A bound from hypervirial identities for a quartic-plus-sextic potential in three dimensions

(a) A particle in three dimensions has H = −∇² + V with V = r⁶ + r⁴/2 (ħ²/2m = 1). E₀ is its lowest energy with angular momentum ℓ = 3. Bound E₀ from below using only the relations between the moments of an eigenstate.
(b) As in (a), with V = 2r⁶ + r⁴/2.
(c) As in (a), with V = 4r⁶ + r⁴/2.

Bounds are rounded outwards (lower ones down, upper ones up). Gaps and percentages come from the rounded numbers as printed.

(a) Writing ψ = r³Yf(r), with Y a spherical harmonic, makes f a radial function in 9 dimensions, with ∇²f = f″ + 8f′/r and weight r⁸.

In an eigenstate the commutator of H with rⁿ⁺¹ d/dr averages to zero. Eliminating f′² by the equation of motion leaves E⟨rⁿ⟩ = ⟨rⁿV + rⁿ⁺¹V′/(2n + 2)⟩ − (n(n − 7)(n + 7)/(4(n + 1)))⟨rⁿ⁻²⟩. A combination of these reads E⟨w⟩ = ⟨wU⟩, and if its weight w(r) is positive then E ≥ inf U.

Here
  n = 2: E⟨r²⟩ = ⟨2r⁸ + 5r⁶/6 + 15/2⟩
The weight w = r² gives wU = 2r⁸ + 5r⁶/6 + 15/2, and
  r²(U − 41/4) = 2r⁸ + 5r⁶/6 − 41r²/4 + 15/2 = (r² − 1)²(2r⁴ + 19r²/4 + 15/2) + r⁶/12 ≥ 0
so E₀ ≥ 41/4 = 10.25.

Upper bound. The mean energy of any trial state is at least E₀. The state f = e^(−ar²/2) has ⟨rⁿ⁺²⟩/⟨rⁿ⟩ = (n + 9)/(2a), and kinetic energy 9a/2. So ⟨H⟩ = 9a/2 + 1287/(8a³) + 99/(8a²), which has a minimum near a = 3.35, and a = 7/2 gives E₀ ≤ 63/4 + 1287/343 + 99/98 = 28143/1372 < 20.52.

A more flexible state does better. Take f = (1 + 3r²)φ with φ = e^(−9r²/4), so that f′/φ = 3r/2 − 27r³/2. Averaging over the normalized φ², ⟨rⁿ⁺²⟩/⟨rⁿ⟩ = (n + 9)/9, so ⟨r²⟩ = 1, ⟨r⁴⟩ = 11/9, ⟨r⁶⟩ = 143/81, ⟨r⁸⟩ = 715/243 and ⟨r¹⁰⟩ = 12155/2187. Then
  norm = ⟨9r⁴ + 6r² + 1⟩ = 11 + 6 + 1 = 18
  kinetic = ⟨729r⁶/4 − 81r⁴/2 + 9r²/4⟩ = 1287/4 − 99/2 + 9/4 = 549/2
  potential = ⟨9r¹⁰ + 21r⁸/2 + 4r⁶ + r⁴/2⟩ = 12155/243 + 5005/162 + 572/81 + 11/18 = 21527/243
and E₀ ≤ (549/2 + 21527/243)/18 = 176461/8748 < 20.18.

So 10.25 ≤ E₀ ≤ 20.18, a gap of 49% of the height above the bottom of the well. Numerically (uncertified) E₀ ≈ 20.085. On the same scale the lower bound misses it by 49%, and the upper bounds 20.52 and 20.18 by 2.2% and 0.47%.

(b) Here
  n = 2: E⟨r²⟩ = ⟨4r⁸ + 5r⁶/6 + 15/2⟩
The weight w = r² gives wU = 4r⁸ + 5r⁶/6 + 15/2, and
  r²(U − 95/8) = 4r⁸ + 5r⁶/6 − 95r²/8 + 15/2 = 4(r⁴ + 5r²/48 − 5/6)² + (3815/576)(r² − 92/109)² + 5/1308 ≥ 0
so E₀ ≥ 95/8 > 11.87.

Upper bound. The state f = e^(−ar²/2) has ⟨rⁿ⁺²⟩/⟨rⁿ⟩ = (n + 9)/(2a), and kinetic energy 9a/2. So ⟨H⟩ = 9a/2 + 1287/(4a³) + 99/(8a²), which has a minimum near a = 3.92, and a = 4 gives E₀ ≤ 18 + 1287/256 + 99/128 = 6093/256 < 23.81.

A more flexible state does better. Take f = (1 + 10r²/3)φ with φ = e^(−5r²/2), so that f′/φ = 5r/3 − 50r³/3. Averaging over the normalized φ², ⟨rⁿ⁺²⟩/⟨rⁿ⟩ = (n + 9)/10, so ⟨r²⟩ = 9/10, ⟨r⁴⟩ = 99/100, ⟨r⁶⟩ = 1287/1000, ⟨r⁸⟩ = 3861/2000 and ⟨r¹⁰⟩ = 65637/20000. Then
  norm = ⟨100r⁴/9 + 20r²/3 + 1⟩ = 11 + 6 + 1 = 18
  kinetic = ⟨2500r⁶/9 − 500r⁴/9 + 25r²/9⟩ = 715/2 − 55 + 5/2 = 305
  potential = ⟨200r¹⁰/9 + 170r⁸/9 + 16r⁶/3 + r⁴/2⟩ = 7293/100 + 7293/200 + 858/125 + 99/200 = 58377/500
and E₀ ≤ (305 + 58377/500)/18 = 210877/9000 < 23.44.

So 11.87 ≤ E₀ ≤ 23.44, a gap of 50% of the height above the bottom of the well. Numerically (uncertified) E₀ ≈ 23.330. On the same scale the lower bound misses it by 49%, and the upper bounds 23.81 and 23.44 by 2.1% and 0.47%.

(c) Here
  n = 2: E⟨r²⟩ = ⟨8r⁸ + 5r⁶/6 + 15/2⟩
The weight w = r² gives wU = 8r⁸ + 5r⁶/6 + 15/2, and
  r²(U − 13) = 8r⁸ + 5r⁶/6 − 13r² + 15/2 = (r² − 3/4)²(8r⁴ + 112r²/9 + 40/3) + 7r⁶/18 + 5r⁴/6 ≥ 0
so E₀ ≥ 13.

Upper bound. The state f = e^(−ar²/2) has ⟨rⁿ⁺²⟩/⟨rⁿ⟩ = (n + 9)/(2a), and kinetic energy 9a/2. So ⟨H⟩ = 9a/2 + 1287/(2a³) + 99/(8a²), which has a minimum near a = 4.62, and a = 5 gives E₀ ≤ 45/2 + 1287/250 + 99/200 = 28143/1000 < 28.15.

A more flexible state does better. Take f = (1 + 4r²)φ with φ = e^(−3r²), so that f′/φ = 2r − 24r³. Averaging over the normalized φ², ⟨rⁿ⁺²⟩/⟨rⁿ⟩ = (n + 9)/12, so ⟨r²⟩ = 3/4, ⟨r⁴⟩ = 11/16, ⟨r⁶⟩ = 143/192, ⟨r⁸⟩ = 715/768 and ⟨r¹⁰⟩ = 12155/9216. Then
  norm = ⟨16r⁴ + 8r² + 1⟩ = 11 + 6 + 1 = 18
  kinetic = ⟨576r⁶ − 96r⁴ + 4r²⟩ = 429 − 66 + 3 = 366
  potential = ⟨64r¹⁰ + 40r⁸ + 8r⁶ + r⁴/2⟩ = 12155/144 + 3575/96 + 143/24 + 11/32 = 18425/144
and E₀ ≤ (366 + 18425/144)/18 = 71129/2592 < 27.45.

So 13.00 ≤ E₀ ≤ 27.45, a gap of 53% of the height above the bottom of the well. Numerically (uncertified) E₀ ≈ 27.340. On the same scale the lower bound misses it by 52%, and the upper bounds 28.15 and 27.45 by 3.0% and 0.40%.